Inner projections for two electrons on a sphere around a magnetic monopole, with truncated Coulomb repulsion

Two electrons on a sphere that is pierced evenly by four flux quanta have H = ½(π₁² + π₂²) + V, with V = 30/(1 + r) along the chord r, for unit radius. The π are kinetic momenta, every Landau level is kept, and there is no Zeeman term. E is the second level with total angular momentum 0, whose states are spatially symmetric.

Bounds are rounded outwards (lower ones down, upper ones up). Gaps come from the printed numbers.

Write the state as f(r) times the free state in the lowest Landau level. On f, H = 2 + K + V, and means ⟨…⟩ have the weight r⁹ on [0, 2]. Here Krᵏ = ¼k(k + 10) rᵏ − k(k + 8) rᵏ⁻², so Kr² = −20 + 6r² and Kr³ = −33r + (39/4)r³. Its levels are 0, 6, 14, 24, 36, … ⟨Krᵏ⟩ = 0 and ⟨r⟩ = 20/11 give ⟨r²⟩ = 10/3, ⟨r³⟩ = 80/13, ⟨r⁴⟩ = 80/7, ⟨r⁵⟩ = 64/3, ⟨r⁶⟩ = 40 and ⟨r⁷⟩ = 1280/17.

Schwarz's inequality gives V ≥ |g⟩⟨g|/⟨g²/V⟩ for any g. Choosing g = (K − ε)f makes this weaker repulsion solvable: it lifts as many of K's levels above ε as the quadratic form G = ⟨fg⟩ + ⟨g²/V⟩ has negative directions. Try f = 1 − (3/10)r², with Kf = 6 − (9/5)r² and 1/V = (1 + r)/30:
⟨f²⟩ = ⟨1 − (3/5)r² + (9/100)r⁴⟩ = 1 − 2 + 36/35 = 1/35
⟨(1 + r)f²⟩ = ⟨1 + r − (3/5)r² − (3/5)r³ + (9/100)r⁴ + (9/100)r⁵⟩ = 1863/25025.
So G = (621/250250)(ε − 6)² − (1/35)(ε − 6), negative from 6.000 to 17.514. K's next level is 14, so this proves only E − 2 ≥ 14.

At ε = 17.576, two of three levels must be lifted:
f = 1 − 1.026r² + 0.3934r³
g = 2.944 − 12.9822r + 11.876976r² − 3.0787484r³
⟨fg⟩ ≈ −0.005514
⟨g²/V⟩ ≈ 0.001807;
f = 1 + 0.7612r² − 0.5685r³
g = −32.8 + 18.7605r − 8.8116512r² + 4.449081r³
⟨fg⟩ ≈ −1.880296
⟨g²/V⟩ ≈ 1.880204.
G ≈ [[−0.003707, −6.14×10⁻⁷], [−6.14×10⁻⁷, −0.000092]] is negative definite, so E − 2 ≥ 17.576. Bazley's projection on 2, 3, 4, 8 and 16 of K's eigenfunctions gives 14.000, 17.57665, 17.576747, 17.57678025 and 17.576780404.

Building f from the first n of 1, r², r³, …, with Rayleigh–Ritz in the same, encloses E − 2. Gaps are relative to V's shift of this level, about 11.6.
n | lower | upper | gap | time
3 | 17.57656 | 17.57719 | 0.0054% | 10 ms
4 | 17.5767754 | 17.5767839 | 7.3×10⁻⁵% | 10 ms
6 | 17.576780392 | 17.576780408 | 1.4×10⁻⁷% | 20 ms
So, with Bazley's lower bound, 19.576780404 ≤ E ≤ 19.576780408.